How much frustration a ferromagnet on a modulated diamond lattice survives, J = (J₁, −0.25, −1, −0.5)

Spins 1/2 sit on an infinite diamond lattice with a periodic pattern of couplings. Its 3D cell has eight sites (A1 to A4, B1 to B4), and B4(0,0,−1) is B4 shifted by (0,0,−1) cells. Each cell's 16 bonds form four symmetry classes:
class 1, J₁ > 0: A1–A2, A3–A4 (making dimers)
class 2, J₂ = −0.25: A1–B1, A2–B4(0,0,−1), A3–B2, A4–B3(0,−1,1) (making dimers)
class 3, J₃ = −1: B1–B4, B2–B3(0,−1,0) (making dimers)
class 4, J₄ = −0.5: A1–B2, A1–B2(1,0,0), A2–B3, A2–B3(1,0,0), A3–B1(0,−1,0), A3–B1(−1,−1,0), A4–B4, A4–B4(−1,0,0) (making chains)
H = Σ J Sᵢ·Sⱼ counts each bond once, with ħ = 1. Bound J₁*, the largest J₁ at which the fully polarized state is a ground state.

Bounds are rounded outwards (lower ones down, upper ones up), and a tiny safety margin can shift even round values. Gaps come from the printed bounds.

Let p₁, p₂, p₃, p₄ average the singlet projector Π = 1/4 − S·S by class. A cell's energy exceeds the polarized state's by −2J₁p₁ + p₂ + 2p₃ + 4p₄. Three spins obey aΠ₁₂ + bΠ₂₃ ≥ Π₁₃/(1/a + 1/b) for a, b > 0, like conductances in series. The path A1–B2(1,0,0)–B3(1,−1,0)–A4(1,0,−1)–B4(0,0,−1)–A2 spans a class-1 bond. Sharing each ferromagnetic coupling among that path's symmetry copies gives 1/4 to each of its two class-2 bonds, 1 to its one class-3 bond and 1 to each of its two class-4 bonds. So J₁* ≥ 1/(2 × 4 + 1 + 2 × 1) = 1/11.

To test magnons of long wavelength, tilt the spins by small angles proportional to u = 0, 9, −4, 5, 4, 0, 9, 5 on A1, A2, A3, A4, B1, B2, B3, B4, growing by 0, 8 and 0 per cell along the axes. A bond's Π is then proportional to (Δu)², and by class Σ(Δu)² is 2 × 9² = 162, 4 × 4² = 64, 2 × 1² = 2 and 0. So J₁* ≤ (0.25 × 64 + 2)/162 = 1/9 < 0.112.

A search for compact bound states of two, three or four magnons found none that beats one magnon.

Spread the coefficients of −2J₁p₁ + p₂ + 2p₃ + 4p₄ over a cluster to make an operator W, perhaps with added terms whose weights cancel over equivalent places. If W ≥ 0, then summing its symmetry copies shows that no state lies below the polarized one, so J₁* ≥ J₁. Here are four of 38 clusters tried with tuned weights, each the best trade-off of bound and simplicity in its size range:
I, a hexagon with one of its twelve neighbours: A1, B1, B4, A4, A3, B2, A1(−1,0,0)
II, a hexagon with three of its twelve neighbours and one further site: A1, B1, A3(0,1,0), B1(−1,0,0), A1(−1,0,0), B2, A3, B4, B4(−1,0,0), A4
III, a class-3 bond with its six neighbours and four further sites: B1, B4, A1, A3(0,1,0), A3(1,1,0), A2(0,0,1), A4, A4(1,0,0), A3, A3(1,0,0), B2, B2(1,0,0)
IV, a hexagon with six of its twelve neighbours and two further sites: A1, A2, B3, A2(−1,0,0), A1(−1,0,0), B2, B2(0,1,0), B3(0,−1,0), A3(0,1,0), A4(0,0,−1), B1, B1(−1,0,0), B4(0,0,−1), B4(−1,0,−1)
The table has the best J₁ at which a search by Newton's method certified each, to 0.001, with the number of free weights in brackets.
cluster | sites | equal weights | tuned weights | added pair terms | added four-site terms | gap relative to 0.112 | seconds
I | 7 | 0.083 | 0.090 (3) | 0.090 (5) | 0.090 (11) | 20% | 0.1
II | 10 | 0.076 | 0.090 (3) | 0.099 (6) | 0.099 (14) | 12% | 0.5
III | 12 | 0.062 | 0.090 (4) | 0.099 (11) | not run | 12% | 1
IV | 14 | 0.083 | 0.090 (2) | 0.111 (3) | not run | 0.89% | 2

At J₁ = 0.09, number the sites of I from 1 to 7 and share out these weights evenly:
Π, class 1, total −0.18: −0.18 over 4–5
Π, class 2, total 1: 0.5 over 1–2; 0.5 over 5–6
Π, class 3, total 2: 2 over 2–3
Π, class 4, total 4: 2 over 1–6; 1.99 over 3–4; 0.01 over 6–7
Interval Cholesky factorization proves W ≥ 0.0010 outside the polarized multiplet, where it vanishes, so J₁* ≥ 0.09.

The best lower bound is the table's entry for IV with added pair terms, whose certificate isn't printed. So 0.111 ≤ J₁* ≤ 0.112. The two sides are only 0.001 apart.